H₄³⁺ as a chain of two pairs, lowest π state: a two-sided bound from Temple's inequality, with the next level bounded by Sturmians

An electron moves around these fixed nuclei, with positions (x, y, z) in bohr:
  1: charge 1 at (0, 0, −3.5)
  2: charge 1 at (0, 0, −1.5)
  3: charge 1 at (0, 0, 1.5)
  4: charge 1 at (0, 0, 3.5)
E is the lowest level that is odd in x. In atomic units, without the constant repulsion between the nuclei, H = −∇²/2 + V, where V is the sum over the nuclei of −(charge)/(distance from the nucleus). The lowest such state is χ = x times a positive function, as it has no nodes beyond those that its symmetry forces. Since ∇²χ = 0, ∇²(χf) = χΔf, where Δf = ∇²f + 2∇χ·∇f/χ.
A variational calculation with many Gaussians gives E ≈ −0.8929 (computed). It guides the search, but the proof does not rely on it. The task is to bound E from both sides, without a basis set. Proved bounds are rounded outwards at each step, and the window comes from the printed bounds.

Let E₁ be the next level among states that are odd in x and even in y and z, as the lowest one is. On these states (H − E)(H − E₁) ≥ 0, as no level lies between. For a trial state with mean ⟨H⟩ < E₁ and variance σ² = ⟨H²⟩ − ⟨H⟩², that gives
  ⟨H⟩ − σ²/(E₁ − ⟨H⟩) ≤ E ≤ ⟨H⟩ (Temple's inequality).
E₁ may be replaced by a proved lower bound that is still above ⟨H⟩, but not by a variational estimate, which is too high. So first bound E₁ from below.

Let T = (k² − ∇²)/2. By the Birman–Schwinger principle, H has as many levels below −k²/2 as −kT⁻¹V has eigenvalues above k. For one nucleus of charge Z, that operator's eigenvalues are Z/n, and its eigenfunctions are the Sturmians of shell n, which are hydrogen-like orbitals that all have the exponent k. Keep the shells n ≤ N on each nucleus, and raise its other eigenvalues to Z/(N + 1). In the inner product ⟨f|T|g⟩, that gives
  −kT⁻¹V ≤ C + F,
where the number C is the sum of Z/(N + 1) over the nuclei, and F is the sum of Z(1/n − 1/(N + 1)) times the projection on each shell that is kept. F has finite rank, so its eigenvalues are those of a small matrix of the Sturmians' overlaps. These are polynomials times exponentials, such as (1 + kR) exp(−kR) for two 1s Sturmians a distance R apart. If C plus F's second largest eigenvalue on these states is at most k, then E₁ ≥ −k²/2. Each step tries one more shell on each group of nuclei, up to N = 3, and keeps the best if it gains enough. Here are the smallest such k, rounded up, as shells are added, where N is listed for the groups of nuclei {1, 4} and {2, 3}:
  N | size of the matrix | C | k | F's two largest eigenvalues | −k²/2, rounded down
  2, 2 | 2 | 1.333 | 1.45 | 0.245, 0.114 | −1.052
  3, 2 | 4 | 1.167 | 1.35 | 0.331, 0.174 | −0.912 (kept)
  2, 3 | 4 | 1.167 | 1.36 | 0.353, 0.187 | −0.925
  3, 3 | 6 | 1.000 | 1.25 | 0.448, 0.240 | −0.782 (kept)
At k = 1.25, the condition was verified in interval arithmetic, which proves E₁ ≥ −0.782.

Terms that are alike share a coefficient, and are written as sums:
  Σ is over all the nuclei
  Σ_A is over nuclei 1 and 4
  Σ_B is over nuclei 2 and 3
  Σ_K is over the pairs (1, 2) and (4, 3), 2.0 apart
  Σ_L is over the pair (2, 3), 3.0 apart
Inside a sum, a is the electron's distance from the first nucleus and b from the second. So |∇a| = 1 and Δa = 4/a, and c = ∇a·∇b is the cosine of the angle between the directions to the two nuclei. Also r² = x² + y² + z².

Now take ψ = χP, with P a combination of Slater-like functions, so that Hψ = χ(VP − ΔP/2). The variance is the mean square of Hψ/ψ − ⟨H⟩, the deviation of the local energy. The tables of regions show where that is large, but do not steer the search. Each round scans a fixed list of functions, with exponents and constants sized from the variational calculation, skipping any that are nearly combinations of those in use. Of the candidates that do not raise ⟨H⟩ too far, it keeps the one that gives the least σ². The others shown are sampled afterwards, favouring a low σ² or ⟨H⟩ but leaving out near-ties with the one kept. These rounds are only computed, and the last state is then treated rigorously.

Using the computed E, draw an exponent at random near 0.9√(−2E), and round it. Start with equal orbitals on all the nuclei, P = Σ(exp(−1.2a)).
Then ⟨H⟩ ≈ −0.822 and σ² ≈ 0.086. Temple's correction is about 0.086/0.040 ≈ 2.2.

Round 1. The variance comes from these regions:
  region | probability | share of σ² | mean deviation there
  within 0.5 of nucleus 1 or 4 | under 0.5% | 19% | 2.3
  within 0.5 of nucleus 2 or 3 | under 0.5% | 15% | 1.9
  in between | 99% | 66% | −0.01
  over 5 from every nucleus | 1% | under 0.5% | −0.10
Some of the candidates have these Laplacians:
  f = Σ_L((a + b) exp(−0.6a − 0.6b)), Δf = Σ_L((4/a − 2.4(a + b)/a + 4/b − 2.4(a + b)/b − 2.4(1 + c) + 0.72(1 + c)(a + b)) exp(−0.6a − 0.6b)).
  f = Σ_L(ab exp(−2a − 2b)), Δf = Σ_L((4a/b + 4b/a − 12a − 12b + 2c + 8ab − 4ac − 4bc + 8abc) exp(−2a − 2b)).
  f = exp(−1.2√(20 + r²)), Δf = (1.44r²/(20 + r²) + 1.2r²/((20 + r²)√(20 + r²)) − 6/√(20 + r²)) exp(−1.2√(20 + r²)).
  f = Σ_K(b exp(−1.2a)), Δf = Σ_K((4/b − 4.8b/a + 1.44b − 2.4c) exp(−1.2a)).
  f = Σ_B(exp(−1.2a)), Δf = Σ_B((1.44 − 4.8/a) exp(−1.2a)).
With the coefficients that minimize σ² for each of the 79 candidates, the results include:
  function | its coefficient | ⟨H⟩ | σ²
  Σ_L((a + b) exp(−0.6a − 0.6b)) | 2.5 | −0.8856 | 0.00542
  Σ_L(ab exp(−2a − 2b)) | 13 | −0.8231 | 0.0845
  exp(−1.2√(20 + r²)) | 140 | −0.8744 | 0.0123
  Σ_K(b exp(−1.2a)) | no gain (meaning under about 1%)
  Σ_B(exp(−1.2a)) | 0.78 | −0.8477 | 0.0759
Keep Σ_L((a + b) exp(−0.6a − 0.6b)). Rounded, P = Σ(exp(−1.2a)) + 2.5 Σ_L((a + b) exp(−0.6a − 0.6b)).
Then ⟨H⟩ ≈ −0.886 and σ² ≈ 0.0054. Temple's correction is about 0.0054/0.10 ≈ 0.054.

Round 2. The variance comes from these regions:
  region | probability | share of σ² | mean deviation there
  within 0.5 of nucleus 1 or 4 | under 0.5% | 8% | 1.1
  within 0.5 of nucleus 2 or 3 | under 0.5% | 2% | 0.21
  in between | 97% | 86% | within ±0.005
  over 5 from every nucleus | 3% | 4% | 0.09
Some of the candidates have these Laplacians:
  f = Σ_B(a exp(−4a)), Δf = Σ_B((4/a − 24 + 16a) exp(−4a)).
  f = Σ_K((a − b)² exp(−0.6a − 0.6b)), Δf = Σ_K((8(a − b)/a − 2.4(a − b)²/a − 8(a − b)/b − 2.4(a − b)²/b + 4(1 − c) + 0.72(1 + c)(a − b)²) exp(−0.6a − 0.6b)).
  f = Σ_B(a exp(−2a)), Δf = Σ_B((4/a − 12 + 4a) exp(−2a)).
  f = Σ_B(a² exp(−2a)), Δf = Σ_B((10 − 16a + 4a²) exp(−2a)).
  f = Σ_K(ab exp(−a − b)), Δf = Σ_K((4a/b + 4b/a − 6a − 6b + 2c + 2ab − 2ac − 2bc + 2abc) exp(−a − b)).
With the coefficients that minimize σ² for each of the 78 candidates, the results include:
  function | its coefficient | ⟨H⟩ | σ²
  Σ_B(a exp(−4a)) | no gain
  Σ_K((a − b)² exp(−0.6a − 0.6b)) | −0.30 | −0.8887 | 0.00293
  Σ_B(a exp(−2a)) | 1.5 | −0.8886 | 0.00374
  Σ_B(a² exp(−2a)) | 1.1 | −0.8902 | 0.00361
  Σ_K(ab exp(−a − b)) | 1.7 | −0.8896 | 0.00274
Keep Σ_K(ab exp(−a − b)). Rounded, P = Σ(exp(−1.2a)) + 2 Σ_L((a + b) exp(−0.6a − 0.6b)) + 2 Σ_K(ab exp(−a − b)).
Then ⟨H⟩ ≈ −0.890 and σ² ≈ 0.0028. Temple's correction is about 0.0028/0.11 ≈ 0.025.

Round 3. The variance comes from these regions:
  region | probability | share of σ² | mean deviation there
  within 0.5 of nucleus 1 or 4 | under 0.5% | 1% | 0.04
  within 0.5 of nucleus 2 or 3 | under 0.5% | 4% | −0.31
  in between | 98% | 91% | within ±0.005
  over 5 from every nucleus | 2% | 4% | 0.07
Some of the candidates have these Laplacians:
  f = Σ_K((a − b) exp(−1.2a)), Δf = Σ_K((4/a − 4/b − 7.2 + 4.8b/a + 1.44a − 1.44b + 2.4c) exp(−1.2a)).
  f = Σ_A(a exp(−2a)), Δf = Σ_A((4/a − 12 + 4a) exp(−2a)).
  f = Σ_L(exp(−0.96a − 0.24b) + exp(−0.24a − 0.96b)), Δf = Σ_L((−3.84/a − 0.96/b + 0.0576(17 + 8c)) exp(−0.96a − 0.24b) + (−0.96/a − 3.84/b + 0.0576(17 + 8c)) exp(−0.24a − 0.96b)).
  f = z² exp(−1.2√(5 + r²))/(5 + r²), Δf = (2/(5 + r²) − 10.8z²/((5 + r²)√(5 + r²)) − 18z²/(5 + r²)² + 1.44r²z²/(5 + r²)² + 6r²z²/((5 + r²)²√(5 + r²)) + 8r²z²/(5 + r²)³) exp(−1.2√(5 + r²)).
With the coefficients that minimize σ² for each of the 77 candidates, the results include:
  function | its coefficient | ⟨H⟩ | σ²
  Σ_K((a − b) exp(−1.2a)) | 0.20 | −0.8911 | 0.00144
  Σ_A(a exp(−2a)) | −0.59 | −0.8904 | 0.00233
  Σ_L(exp(−0.96a − 0.24b) + exp(−0.24a − 0.96b)) | 2.1 | −0.8921 | 0.00122
  exp(−1.2√(20 + r²)) | −150 | −0.8922 | 0.00142
  z² exp(−1.2√(5 + r²))/(5 + r²) | 5.0 | −0.8897 | 0.00263
Keep Σ_L(exp(−0.96a − 0.24b) + exp(−0.24a − 0.96b)). Rounded, P = Σ(exp(−1.2a)) + 2 Σ_L((a + b) exp(−0.6a − 0.6b)) + 2.5 Σ_K(ab exp(−a − b)) + 2 Σ_L(exp(−0.96a − 0.24b) + exp(−0.24a − 0.96b)).
Then ⟨H⟩ ≈ −0.892 and σ² ≈ 0.0012. Temple's correction is about 0.0012/0.11 ≈ 0.011.

Round 4. The variance comes from these regions:
  region | probability | share of σ² | mean deviation there
  within 0.5 of nucleus 1 or 4 | under 0.5% | 6% | −0.37
  within 0.5 of nucleus 2 or 3 | under 0.5% | 3% | 0.11
  in between | 98% | 87% | −0.001
  over 5 from every nucleus | 2% | 4% | 0.05
Some of the candidates have these Laplacians:
  f = Σ_K(exp(−1.2b)/(2 + a)), Δf = Σ_K((−4.8/(b(2 + a)) + 1.44/(2 + a) − 4/(a(2 + a)²) + 2.4c/(2 + a)² + 2/(2 + a)³) exp(−1.2b)).
  f = Σ_K((b − a) exp(−1.2b)), Δf = Σ_K((−4/a + 4/b − 7.2 + 4.8a/b − 1.44a + 1.44b + 2.4c) exp(−1.2b)).
  f = Σ_K(exp(−0.6a − 0.6b)/(a + b)), Δf = Σ_K((−2.4/(a(a + b)) − 2.4/(b(a + b)) + 0.72(1 + c)/(a + b) − 4/(a(a + b)²) − 4/(b(a + b)²) + 2.4(1 + c)/(a + b)² + 4(1 + c)/(a + b)³) exp(−0.6a − 0.6b)).
  f = Σ_A(a² exp(−2a)), Δf = Σ_A((10 − 16a + 4a²) exp(−2a)).
  f = Σ_K(exp(−1.2a − 0.6b)), Δf = Σ_K((−4.8/a − 2.4/b + 1.8 + 1.44c) exp(−1.2a − 0.6b)).
  f = Σ_L(ab exp(−0.6a − 0.6b)), Δf = Σ_L((4a/b + 4b/a − 1.2a(3 + c) − 1.2b(3 + c) + 2c + 0.72ab(1 + c)) exp(−0.6a − 0.6b)).
With the coefficients that minimize σ² for each of the 76 candidates, the results include:
  function | its coefficient | ⟨H⟩ | σ²
  Σ_K(exp(−1.2b)/(2 + a)) | 1.3 | −0.89213 | 0.00115
  Σ_K((b − a) exp(−1.2b)) | 0.65 | −0.89259 | 4.81×10⁻⁴
  Σ_K(exp(−0.6a − 0.6b)/(a + b)) | 3.7 | −0.89246 | 5.28×10⁻⁴
  Σ_A(a² exp(−2a)) | −0.69 | −0.89248 | 9.06×10⁻⁴
  Σ_B(a exp(−4a)) | −0.69 | −0.89220 | 0.00118
  Σ_K(exp(−1.2a − 0.6b)) | 7.2 | −0.89249 | 3.61×10⁻⁴
  Σ_L(ab exp(−0.6a − 0.6b)) | −0.24 | −0.89235 | 0.00114
Keep Σ_K(exp(−1.2a − 0.6b)). Rounded, P = Σ(exp(−1.2a)) + 6 Σ_L((a + b) exp(−0.6a − 0.6b)) + 8 Σ_K(ab exp(−a − b)) + 9 Σ_L(exp(−0.96a − 0.24b) + exp(−0.24a − 0.96b)) + 7 Σ_K(exp(−1.2a − 0.6b)).
Then ⟨H⟩ ≈ −0.8925 and σ² ≈ 3.7×10⁻⁴. Temple's correction is about 3.7×10⁻⁴/0.11 ≈ 0.0034.

Round 5. The variance comes from these regions:
  region | probability | share of σ² | mean deviation there
  within 0.5 of nucleus 1 or 4 | under 0.5% | 8% | −0.25
  within 0.5 of nucleus 2 or 3 | under 0.5% | 4% | −0.05
  in between | 98% | 75% | −0.001
  over 5 from every nucleus | 2% | 13% | 0.05
Some of the candidates have these Laplacians:
  f = Σ_L(exp(−a − b)), Δf = Σ_L((−4/a − 4/b + 2 + 2c) exp(−a − b)).
  f = Σ_K(a² exp(−1.2b)), Δf = Σ_K((10 − 4.8a²/b + 1.44a² − 4.8ac) exp(−1.2b)).
  f = z² exp(−1.2√(20 + r²))/(20 + r²), Δf = (2/(20 + r²) − 10.8z²/((20 + r²)√(20 + r²)) − 18z²/(20 + r²)² + 1.44r²z²/(20 + r²)² + 6r²z²/((20 + r²)²√(20 + r²)) + 8r²z²/(20 + r²)³) exp(−1.2√(20 + r²)).
  f = Σ_K((a + b) exp(−0.6a − 0.6b)), Δf = Σ_K((4/a − 2.4(a + b)/a + 4/b − 2.4(a + b)/b − 2.4(1 + c) + 0.72(1 + c)(a + b)) exp(−0.6a − 0.6b)).
With the coefficients that minimize σ² for each of the 75 candidates, the results include:
  function | its coefficient | ⟨H⟩ | σ²
  Σ_L(exp(−a − b)) | no gain
  Σ_K(a² exp(−1.2b)) | −0.15 | −0.89254 | 3.01×10⁻⁴
  Σ_L(ab exp(−2a − 2b)) | no gain
  z² exp(−1.2√(20 + r²))/(20 + r²) | 700 | −0.89268 | 1.87×10⁻⁴
  Σ_K((a + b) exp(−0.6a − 0.6b)) | 4.1 | −0.89262 | 2.42×10⁻⁴
Keep z² exp(−1.2√(20 + r²))/(20 + r²). Rounded, P = Σ(exp(−1.2a)) + 9.6 Σ_L((a + b) exp(−0.6a − 0.6b)) + 11 Σ_K(ab exp(−a − b)) + 16 Σ_L(exp(−0.96a − 0.24b) + exp(−0.24a − 0.96b)) + 14 Σ_K(exp(−1.2a − 0.6b)) + 700z² exp(−1.2√(20 + r²))/(20 + r²).
Then ⟨H⟩ ≈ −0.8927 and σ² ≈ 1.9×10⁻⁴. Temple's correction is about 1.9×10⁻⁴/0.11 ≈ 0.0017.

Round 6. The variance comes from these regions:
  region | probability | share of σ² | mean deviation there
  within 0.5 of nucleus 1 or 4 | under 0.5% | 2% | −0.07
  within 0.5 of nucleus 2 or 3 | under 0.5% | 4% | 0.01
  in between | 98% | 69% | −0.001
  over 5 from every nucleus | 2% | 25% | 0.05
Some of the candidates have these Laplacians:
  f = Σ_B(a² exp(−4a)), Δf = Σ_B((10 − 32a + 16a²) exp(−4a)).
  f = r² exp(−1.2√(5 + r²)), Δf = (10 + 1.44r⁴/(5 + r²) + 1.2r⁴/((5 + r²)√(5 + r²)) − 10.8r²/√(5 + r²)) exp(−1.2√(5 + r²)).
  f = r² exp(−1.2√(20 + r²)), Δf = (10 + 1.44r⁴/(20 + r²) + 1.2r⁴/((20 + r²)√(20 + r²)) − 10.8r²/√(20 + r²)) exp(−1.2√(20 + r²)).
  f = Σ_L((a − b) exp(−1.2a) + (b − a) exp(−1.2b)), Δf = Σ_L((4/a − 4/b − 7.2 + 4.8b/a + 1.44a − 1.44b + 2.4c) exp(−1.2a) + (−4/a + 4/b − 7.2 + 4.8a/b − 1.44a + 1.44b + 2.4c) exp(−1.2b)).
With the coefficients that minimize σ² for each of the 74 candidates, the results include:
  function | its coefficient | ⟨H⟩ | σ²
  Σ_B(a² exp(−4a)) | −2.4 | −0.892696 | 1.78×10⁻⁴
  r² exp(−1.2√(5 + r²)) | −1.0 | −0.892877 | 8.13×10⁻⁵
  r² exp(−1.2√(20 + r²)) | −4.1 | −0.892886 | 7.75×10⁻⁵
  Σ_L((a − b) exp(−1.2a) + (b − a) exp(−1.2b)) | no gain
Keep r² exp(−1.2√(20 + r²)). Rounded, P = Σ(exp(−1.2a)) + 9.5 Σ_L((a + b) exp(−0.6a − 0.6b)) + 9 Σ_K(ab exp(−a − b)) + 13.6 Σ_L(exp(−0.96a − 0.24b) + exp(−0.24a − 0.96b)) + 12.4 Σ_K(exp(−1.2a − 0.6b)) + 850z² exp(−1.2√(20 + r²))/(20 + r²) − 4.1r² exp(−1.2√(20 + r²)).
Then ⟨H⟩ ≈ −0.89288 and σ² ≈ 8.0×10⁻⁵. Temple's correction is about 8.0×10⁻⁵/0.11 ≈ 7.3×10⁻⁴.

Round 7. The variance comes from these regions:
  region | probability | share of σ² | mean deviation there
  within 0.5 of nucleus 1 or 4 | under 0.5% | 1% | −0.006
  within 0.5 of nucleus 2 or 3 | under 0.5% | 7% | within ±0.005
  in between | 99% | 90% | within ±0.0005
  over 5 from every nucleus | 1% | 2% | −0.002
Some of the candidates have these Laplacians:
  f = Σ_L(exp(−0.6a − 0.6b)), Δf = Σ_L((−2.4/a − 2.4/b + 0.72(1 + c)) exp(−0.6a − 0.6b)).
  f = Σ_L((a − b)² exp(−0.6a − 0.6b)), Δf = Σ_L((8(a − b)/a − 2.4(a − b)²/a − 8(a − b)/b − 2.4(a − b)²/b + 4(1 − c) + 0.72(1 + c)(a − b)²) exp(−0.6a − 0.6b)).
  f = Σ_K(a exp(−1.2b)), Δf = Σ_K((4/a − 4.8a/b + 1.44a − 2.4c) exp(−1.2b)).
With the coefficients that minimize σ² for each of the 73 candidates, the results include:
  function | its coefficient | ⟨H⟩ | σ²
  Σ_L((a − b) exp(−1.2a) + (b − a) exp(−1.2b)) | −0.046 | −0.892884 | 7.63×10⁻⁵
  Σ_L(exp(−0.6a − 0.6b)) | 1.1 | −0.892888 | 7.64×10⁻⁵
  Σ_K(a² exp(−1.2b)) | −0.14 | −0.892883 | 6.04×10⁻⁵
  Σ_L((a − b)² exp(−0.6a − 0.6b)) | −0.13 | −0.892890 | 7.46×10⁻⁵
  Σ_K(a exp(−1.2b)) | −0.83 | −0.892901 | 3.77×10⁻⁵
  exp(−1.2√(20 + r²)) | no gain
Keep Σ_K(a exp(−1.2b)). Rounded, P = Σ(exp(−1.2a)) + 6.1 Σ_L((a + b) exp(−0.6a − 0.6b)) + 5 Σ_K(ab exp(−a − b)) + 10.6 Σ_L(exp(−0.96a − 0.24b) + exp(−0.24a − 0.96b)) + 5.7 Σ_K(exp(−1.2a − 0.6b)) + 570z² exp(−1.2√(20 + r²))/(20 + r²) − 2.3r² exp(−1.2√(20 + r²)) − 0.8 Σ_K(a exp(−1.2b)).
Then ⟨H⟩ ≈ −0.89290 and σ² ≈ 3.8×10⁻⁵. Temple's correction is about 3.8×10⁻⁵/0.11 ≈ 3.5×10⁻⁴.
One more round still finds a gain, but only seven rounds were planned, so stop here.

For the last state kept, integration with interval arithmetic on boxes, with separate bounds at the nuclei and far away, gives −0.892916 ≤ ⟨H⟩ ≤ −0.892885 and σ² ≤ 3.84×10⁻⁵. Temple's correction is at most 3.84×10⁻⁵/0.110 ≤ 3.50×10⁻⁴, which proves −0.893266 ≤ E ≤ −0.892885, a window of 3.8×10⁻⁴.